Three lower bounds compared for a Hulthén potential with exponential terms

(a) A particle in three dimensions has H = −∇² + V with V = −4/(e^r − 1) − 10e^(−r) − 6e^(−2r) (ħ²/2m = 1). E₀ is its lowest energy. Bound E₀ by a solvable potential, by a factorization and by Temple's inequality.
(b) As in (a), with V = −4/(e^r − 1) − 10e^(−r) − 10e^(−2r).

Bounds are rounded outwards (lower ones down, upper ones up), and energy variances are rounded up. Gaps, percentages and ratios of misses come from the rounded numbers as printed.

(a) The ground state has no node, so work among s states. On u = rψ, with u(0) = 0, H acts as −u″ + Vu. Put z = 1 − e^(−r) ∈ (0, 1), so that z′ = 1 − z and V = −4/z − 12 + 22z − 6z².

The Hulthén potential V₀ = −6/z has levels eₙ = −(6 + (n + 1)²)²/(2n + 2)² while (n + 1)² < 6, and a continuum from −6. Since
  z(V − V₀ − 2/3) = 2 − 38z/3 + 22z² − 6z³ = (z − 1/3)²(18 − 6z) ≥ 0
min–max gives E₀ ≥ −49/4 + 2/3 = −139/12.

For real W(r), integrating ‖u′ + Wu‖² by parts gives H = A†A + U, with A = d/dr + W and U = V + W′ − W² (it is enough to treat u that vanish near r = 0). As A†A ≥ 0, E₀ ≥ inf U, and a number lies under U if the difference can be written with no negative term. With W = a/z + b + kz, U = −(a² + a)/z² + (−2ab + a − 4)/z − 2ak − b² + k − 12 + (−2bk − k + 22)z − (k² + 6)z², and inf U is largest near a = −1.00, b = 2.80 and k = 1.44. For W = −1/z + 11/4 + 3z/2,
  W′ = 1/z² − 1/z + 3/2 − 3z/2 and W² = 1/z² − 11/(2z) + 73/16 + 33z/4 + 9z²/4
  U = 1/(2z) − 241/16 + 49z/4 − 33z²/4
  z(U + 169/16) = 1/2 − 9z/2 + 49z²/4 − 33z³/4 = (1 − z)[8(z − 1/4)² + z²/4] ≥ 0
so E₀ ≥ −169/16 = −10.5625.

Let E₁ be the bottom of the rest of the spectrum in this sector. The Hulthén potential V₀ = −9/z has levels eₙ = −(9 + (n + 1)²)²/(2n + 2)² while (n + 1)² < 9, and a continuum from −9. Since
  z(V − V₀ − 22/3) = 5 − 58z/3 + 22z² − 6z³ = (z − 7/12)²(115/8 − 6z) + (5/8)(z − 5/12)² ≥ 0
min–max gives E₁ ≥ −169/16 + 22/3 = −155/48 > −7/2. If E₁ ≥ ρ, then (H − E₀)(H − ρ) ≥ 0, so a state of mean energy η < ρ and variance σ² gives Temple's bounds η − σ²/(ρ − η) ≤ E₀ ≤ η.

For u = (1 + 8z/5)φ with φ = z e^(−3r), (H + 10)u = (−1/(5z) + 22/5 − 106z/5 + 146z²/5 − 48z³/5)φ. Averaging over the normalized φ², ⟨zⁿ⁺¹⟩/⟨zⁿ⟩ = (n + 3)/(n + 9), so ⟨1/z²⟩ = 28, ⟨1/z⟩ = 4, ⟨z⟩ = 1/3, ⟨z²⟩ = 2/15, ⟨z³⟩ = 2/33, ⟨z⁴⟩ = 1/33, ⟨z⁵⟩ = 7/429 and ⟨z⁶⟩ = 4/429. Then
  ‖u‖² = ⟨1 + 16z/5 + 64z²/25⟩ = 1 + 16/15 + 128/375 = 301/125
  (u, (H + 10)u) = ⟨−1/(5z) + 102/25 − 354z/25 − 118z²/25 + 928z³/25 − 384z⁴/25⟩ = −4/5 + 102/25 − 118/25 − 236/375 + 1856/825 − 128/275 = −392/1375
  ‖(H + 10)u‖² = ⟨1/(25z²) − 44/(25z) + 696/25 − 4956z/25 + 17756z²/25 − 33064z³/25 + 31492z⁴/25 − 14016z⁵/25 + 2304z⁶/25⟩ = 28/25 − 176/25 + 696/25 − 1652/25 + 35512/375 − 66128/825 + 31492/825 − 32704/3575 + 3072/3575 = 4772/17875
so η = −10 + (−392/1375)/(301/125) = −4786/473 and σ² = (4772/17875)/(301/125) − (56/473)² < 0.0969. Thus E₀ ≥ −4786/473 − 0.0969/(−7/2 + 4786/473) > −10.1331.

So −10.1331 ≤ E₀ ≤ −10.1183, a gap of 0.15% of the binding energy. Numerically (uncertified) E₀ ≈ −10.11978. On the same scale the lower bounds −11.5834, −10.5625 and −10.1331 miss it by 14%, 4.4% and 0.13%, and the upper by 0.015%. Here Temple's inequality comes 0.44272/0.01332 ≈ 33 times closer than the factorization.

(b) Put z = 1 − e^(−r) ∈ (0, 1), so that z′ = 1 − z and V = −4/z − 16 + 30z − 10z².

The Hulthén potential V₀ = −6/z has levels eₙ = −(6 + (n + 1)²)²/(2n + 2)² while (n + 1)² < 6, and a continuum from −6. Since
  z(V − V₀ + 63/50) = 2 − 737z/50 + 30z² − 10z³ = (z − 3/10)²(71/5 − 10z) + (49/5)(z − 19/70)² ≥ 0
min–max gives E₀ ≥ −49/4 − 63/50 = −1351/100.

With W = a/z + b + kz, U = −(a² + a)/z² + (−2ab + a − 4)/z − 2ak − b² + k − 16 + (−2bk − k + 30)z − (k² + 10)z², and inf U is largest near a = −1.00, b = 2.93 and k = 1.59. For W = −1/z + 29/10 + 8z/5,
  W′ = 1/z² − 1/z + 8/5 − 8z/5 and W² = 1/z² − 29/(5z) + 521/100 + 232z/25 + 64z²/25
  U = 4/(5z) − 1961/100 + 478z/25 − 314z²/25
  z(U + 497/40) = 4/5 − 1437z/200 + 478z²/25 − 314z³/25 = (z − 1/4)²(64/5 − 314z/25) + z²/25 ≥ 0
so E₀ ≥ −497/40 > −12.43.

The Hulthén potential V₀ = −11/z has levels eₙ = −(11 + (n + 1)²)²/(2n + 2)² while (n + 1)² < 11, and a continuum from −11. Since
  z(V − V₀ − 10) = 7 − 26z + 30z² − 10z³ = (z − 3/5)²(14 − 10z) + 4(z − 7/10)² ≥ 0
min–max gives E₁ ≥ −225/16 + 10 = −65/16 > −9/2.

For u = φ = z e^(−2r), (H + 25)u = (1/z + 30z − 10z²)φ. Averaging over the normalized φ², ⟨zⁿ⁺¹⟩/⟨zⁿ⟩ = (n + 3)/(n + 7), so ⟨1/z²⟩ = 15, ⟨1/z⟩ = 3, ⟨z⟩ = 3/7, ⟨z²⟩ = 3/14, ⟨z³⟩ = 5/42 and ⟨z⁴⟩ = 1/14. Then
  (u, (H + 25)u) = ⟨1/z + 30z − 10z²⟩ = 3 + 90/7 − 15/7 = 96/7
  ‖(H + 25)u‖² = ⟨1/z² + 60 − 20z + 900z² − 600z³ + 100z⁴⟩ = 15 + 60 − 60/7 + 1350/7 − 500/7 + 50/7 = 195
so η = −25 + 96/7 = −79/7 and σ² = 195 − (96/7)² = 339/49. Thus E₀ ≥ −79/7 − (339/49)/(−9/2 + 79/7) = −1169/95 > −12.31.

So −12.31 ≤ E₀ ≤ −11.28, a gap of 8.7% of the binding energy. Numerically (uncertified) E₀ ≈ −11.787. On the same scale the lower bounds −13.51, −12.43 and −12.31 miss it by 15%, 5.5% and 4.4%, and the upper by 4.3%. Here Temple's inequality comes 0.643/0.523 ≈ 1.2 times closer than the factorization.